Sobolev's inequality for an ellipsoidal well

A particle in three dimensions has H = −∇² − λv (ħ²/2m = 1), with v = 1/(s + 1)⁶ and s² = 2x² + 4y² + 2yz + 4z². Enclose the coupling λ* above which it binds.

Bounds are rounded outwards (lower ones down, upper ones up). Their gap and ratio come from the rounded numbers as printed.

Sobolev's inequality ∫|∇ψ|² ≥ 3(π/2)^(4/3)‖ψ‖₆² and Hölder's exclude binding while λ(∫v^(3/2))^(2/3) ≤ 3(π/2)^(4/3). The form s² has the matrix [[2, 0, 0], [0, 4, 1], [0, 1, 4]], with determinant 30 and trace 10. As ∫s²v^(3/2) ds = 1/168, ∫v^(3/2) = 4π·(1/168)/√30 = √30·π/1260, and λ* ≥ 3(6615π²/2)^(1/3) > 95.87.

For a trial function f(s), cut off far out, |∇s|² averages to a third of the trace. Here f = 1/(s + 1) has ∫s²f′² ds = 1/3 and ∫s²vf² ds = 1/105, so λ* ≤ (10/3)·(1/3)/(1/105) = 350/3 < 116.67.

So 95.87 ≤ λ* ≤ 116.67, a gap of 18% of the upper bound. The bounds' ratio is 1.22, of which a factor 1.07 is the arithmetic over the geometric mean of the matrix's eigenvalues.